Extended Bose–Hubbard model on the zigzag chain at filling 1/2

Each site of the infinite zigzag chain (short bonds join i to i + 1, and long bonds i to i + 2) holds any number of bosons, n = b†b. A site has 2 short bonds and 2 long bonds.
H = −Σ_short K_ij − ½ Σ_long K_ij + 6 Σ_short n_i n_j + 3 Σ_long n_i n_j + Σ u_i, with K_ij = b_i†b_j + h.c. and u = 15n(n − 1).
Bound e, the lowest energy per site at mean density ⟨n⟩ = 1/2.

Bounds and percentage ranges are rounded outwards (lower ends down, upper ends up). Gaps and other percentages come from the printed numbers.

Anderson's bound writes H as a sum of overlapping cluster Hamiltonians h, each at least its lowest level. Single bonds need no chemical potential here. Each h conserves N = Σ n, so small N can be diagonalized (levels at or near the minimum are rounded down, to certified floors). For the tail of large N, h is bounded by a sum of one-site floors, since ±K_ij ≤ n_i + n_j, and n_i n_j ≥ 0.
A short bond has h = −K₁₂ + 6n₁n₂ + (1/3)(u₁ + u₂). On |1, 1⟩, |2, 0⟩ (symmetrized) it is [6, −2; −2, 10]. For N = 0…2 the lowest levels are 0, −1.0001, 5.172. For whole n the floor is 5n² − 6n ≥ 9n − 10 on each end, so h ≥ 9N − 20, which is at least 7 from N = 3 on.
A long bond has 1/2 times the h of a short bond.
So e ≥ −1.0001 − 0.5001 ≥ −1.501.

For the star of bonds around a site, let h be 0.41u − 4.29n at the centre, plus the mean of 0.39u − 2.89n − K + 6n n_centre over its 2 short neighbours, plus the mean of 0.2u − 1.41n − 0.5K + 3n n_centre over its 2 long neighbours. For N = 0…7 the lowest levels are 0, −4.487, −3.96, −3.967, −4.4956, −2.246, 0.134, 4.32. For whole n the floor is 6.15n² − 11.94n ≥ 3.9n − 9.69 on the centre, 2.925n² − 4.87n ≥ 3.9n − 5.845 on each of 2 tips and 1.5n² − 2.455n ≥ 3.9n − 6.71 on each of 2 tips, so h ≥ 3.9N − 34.8, which is at least −3.6 from N = 8 on. The stars add up to H with u replaced by u − 8.59n, so e ≥ 4.295 − 4.4956 ≥ −0.201.

Trial states bound e from above. The best Gutzwiller product of one-site states that was found has probabilities P(0), P(1), … ≈ 0.074, 0.922, 0.004, <0.001, … with |⟨b⟩| = 0.35 on 1 of 3 sites, and 0.890, 0.110, <0.001, … with |⟨b⟩| = 0.32 on 1 of 3 sites, and 0.542, 0.457, 0.001, <0.001, … with |⟨b⟩| = 0.53 on 1 of 3 sites. From its unrounded amplitudes, on-site energy 0.055, neighbours' interaction 1.7423 and hopping −0.4658 give e ≤ 1.332. Products of clusters of 2 sites, holding 1/2 of the short bonds, give 0.988. Matrix-product states of bond dimension 2, 4, 8 and 12 give 0.784, 0.713, 0.697 and 0.695.

In the table, a cluster's bonds first have equal weights within a class, each with its share of its ends. Then each u, n, K_ij and n_i n_j gets its own weight. The chemical potential is optimized for every entry. Sectors up to the listed N (lower for a row's smaller clusters) are certified one by one, on symmetric states, which hold the lowest level by Perron–Frobenius. A double star is a bond and every bond that touches it. A star's rim is the bonds among its tips. 'With all neighbours' adds every adjacent site, and all bonds among them. An asterisk means that the tail's floor is reached, so a higher N could do better. Gaps from the reweighted bounds to 0.695 are relative to T = 0.963, the size of the hopping energy in the matrix-product state.
clusters | sites | N ≤ | states in the largest sector | e ≥ (equal) | e ≥ (reweighted) | gap | seconds
bonds | 2, 2 | 24 | 13 | −1.501 | −1.501 | 228% | 0.2
triangles | 3 | 5 | 12 | 0.378 | 0.378 | 33% | 0.06
two triangles on one bond | 4 | 6 | 44 | 0.239 | 0.394 | 31% | 0.1
stars | 5 | 8 | 175 | −0.197 | −0.197 | 93% | 0.3
stars with their rims | 5 | 8 | 255 | 0.510 | 0.579 | 12% | 0.4
6 consecutive sites | 6 | 9 | 1001 | 0.451 | 0.584 | 12% | 0.7
double stars | 6, 7 | 12 | 9324 | 0.251 | 0.596 | 10% | 7
triangles with all neighbours | 7 | 12 | 9324 | 0.561 | 0.630 | 6.7% | 5
bonds with all neighbours | 6, 7 | 12 | 9324 | 0.512 | 0.630 | 6.7% | 5
8 consecutive sites | 8 | 14 | 58200 | 0.527 | 0.632 | 6.5% | 51
9 consecutive sites | 9 | 13 | 101850 | 0.589 | 0.652* | 4.5% | 70

For the 9 consecutive sites, leaving the weights of n, of u or of the bonds unoptimized gives 0.643, 0.648 or 0.589. With all weights free, also making equivalent sites agree on every P(n) up to n = 4 adds nothing visible. Thus 0.652 ≤ e ≤ 0.695, and the Gutzwiller bound is too high by 66% to 71% of T.

With the hopping scaled by s, using reweighted triangles with all neighbours:
s | e ≥ | Gutzwiller e ≤ | its largest |⟨b⟩|
1/4 | 1.318 | 1.494 | 0.50
1/2 | 1.108 | 1.470 | 0.51
3/4 | 0.877 | 1.421 | 0.52
5/4 | 0.370 | 1.178 | 0.51
3/2 | 0.098 | 0.949 | 0.57
2 | −0.473 | 0.438 | 0.59
As e is concave in s, the true hopping energy at s = 1 is at least (−0.473 − 0.695)/1 = −1.168 and at most (0.695 − 1.318)/0.75 < −0.830.